Deep tunnelling of CD₃ in 3-butyn-2-one

The CD₃ group of 3-butyn-2-one (SMILES C#CC(C)=O) turns about its C–C bond. In cm⁻¹, on 2π-periodic functions,

H = −2.79 d²/dφ² + V, V = 374(1 − cos 3φ)/2 − 9(1 − cos 6φ)/2.

V was fitted to MP2/def2-TZVP energies along a relaxed scan, and F = 2.79 comes from the reduced moment of inertia; the rounded numbers define H.

The ground state, of energy E₀, has period 2π/3. The lowest level whose state gains a phase exp(2πi/3) over that angle lies higher by δ. Bound δ without subtracting two energies. All claims are about this model, not about experiment.

Bounds on E₀, δ and the integrals M and R are rounded outwards (lower ones down, upper ones up), but the tabulated q± and ψ± to the nearest. Ratios, percentages and bounds on δ come from the printed numbers.

Put θ = 3φ, let ψ be the ground state, and write M = ∫ψ² dθ and R = ∫ψ⁻² dθ over one period. Write the other state as fψ, with f(θ + 2π) = exp(2πi/3)f(θ). Then δ = min 25.11∫ψ²|f′|²/∫ψ²|f|². Over any period f changes by √3|f|, so by Cauchy–Schwarz 3|f|² ≤ R∫ψ²|f′|², and δ ≥ 75.33/(MR). Since 4·9 < 374, V rises all the way from θ = 0 to π, and ψ falls. Now try f = 1 + (exp(2πi/3) − 1)t, with t(θ) = R⁻¹∫₀^θ ψ⁻². It has |f|² = 1 − 3t(1 − t), and ψ²t ≤ θ/R up to π, so ∫ψ²|f|² ≥ M − 3π²/R and δ ≤ 75.33/(MR − 3π²).

A rough E₀ is enough. With c = cos θ, exp(1.7c) has local energy 105.4321 − 144.313c + 81.5679c² ≥ 41.6, which is Barta's lower bound. The state cos^6(θ/2) has ⟨c⟩ = 6/7 and energy 25.11·6²/44 + 374/14 − 9·13/(7·8) ≈ 20.54 + 26.71 − 2.09. So 41.6 ≤ E₀ ≤ 45.2.

Start at the barrier top with ψ = 1, ψ′ = 0, and follow ψ″ = qψ, q = (V − E₀)/25.11, into the well. By Sturm's comparison a larger q makes ψ larger. On 4 steps of 45°, use q₊ = (max V − 41.6)/25.11 or q₋ = (min V − 45.2)/25.11, with values of ψ± at each step's end:

θ | V | q₋ | q₊ | ψ₋ | ψ₊
180° to 135° | 374.0 to 314.7 | 10.73 | 13.24 | 6.59 | 8.74
135° to 90° | 314.7 to 178.0 | 5.289 | 10.88 | 48.1 | 122
90° to 45° | 178.0 to 50.3 | 0.2020 | 5.432 | 141 | 916
45° to 0° | 50.3 to 0.0 | −1.800 | 0.3453 | held | 2770

The first entries are cosh(3.276π/4) and cosh(3.638π/4). ψ₋ is held constant from the step on which it would turn down, since the true ψ keeps rising. Integrating exactly, M ≤ 2∫ψ₊² ≤ 5940000 and R ≤ 2∫ψ₋⁻² ≤ 0.612, which already proves δ ≥ 2.07×10⁻⁵ cm⁻¹. The table refines the steps, and its starred rows use 44.891 ≤ E₀ ≤ 44.894, from 9 plane waves and a Schur complement.

steps | M | R | δ | upper/lower | time
4 | [46800, 5940000] | [0.549, 0.612] | [2.07×10⁻⁵, 0.00294] | 140 | 1 ms
20 | [428000, 1250000] | [0.5516, 0.5591] | [0.000107, 0.000320] | 3.0 | 2 ms
100 | [622000, 873000] | [0.5526, 0.5566] | [0.000155, 0.000220] | 1.42 | 8 ms
500 | [669000, 812000] | [0.5529, 0.5563] | [0.000166, 0.000204] | 1.23 | 40 ms
2500 | [679000, 801000] | [0.5530, 0.5562] | [0.000169, 0.000201] | 1.19 | 200 ms
2500* | [688100, 693400] | [0.555851, 0.555886] | [0.0001954, 0.0001970] | 1.0082 | 200 ms
20000* | [690390, 691120] | [0.5558647, 0.5558713] | [0.00019608, 0.00019631] | 1.0012 | 1.3 s

At 2500 steps the rough E₀ accounts for 95% of ln(upper/lower). In the end E₀ is known to 0.003 cm⁻¹ and δ to 2.3×10⁻⁷, or 0.12% of itself; subtraction would need both levels to 9 digits (uncertified, it gives 0.00019619). Half a tunnelling period of the CD₃ group in 3-butyn-2-one is about 8.5×10⁻⁸ s. Mathieu's deep-well formula 150.66·√(2/π)·s^(3/4)·exp(−4√s), with s = 374/25.11 ≈ 14.8945 and the term −9(1 − cos 6φ)/2 ignored, gives 0.000180, or 0.918 times the lower bound.

Gaps and ratios use the printed bounds unless stated. Intermediate decimals and uncertified values are each rounded from full precision. The final bounds are the row with 20000 steps, and the worked staircase is the first row.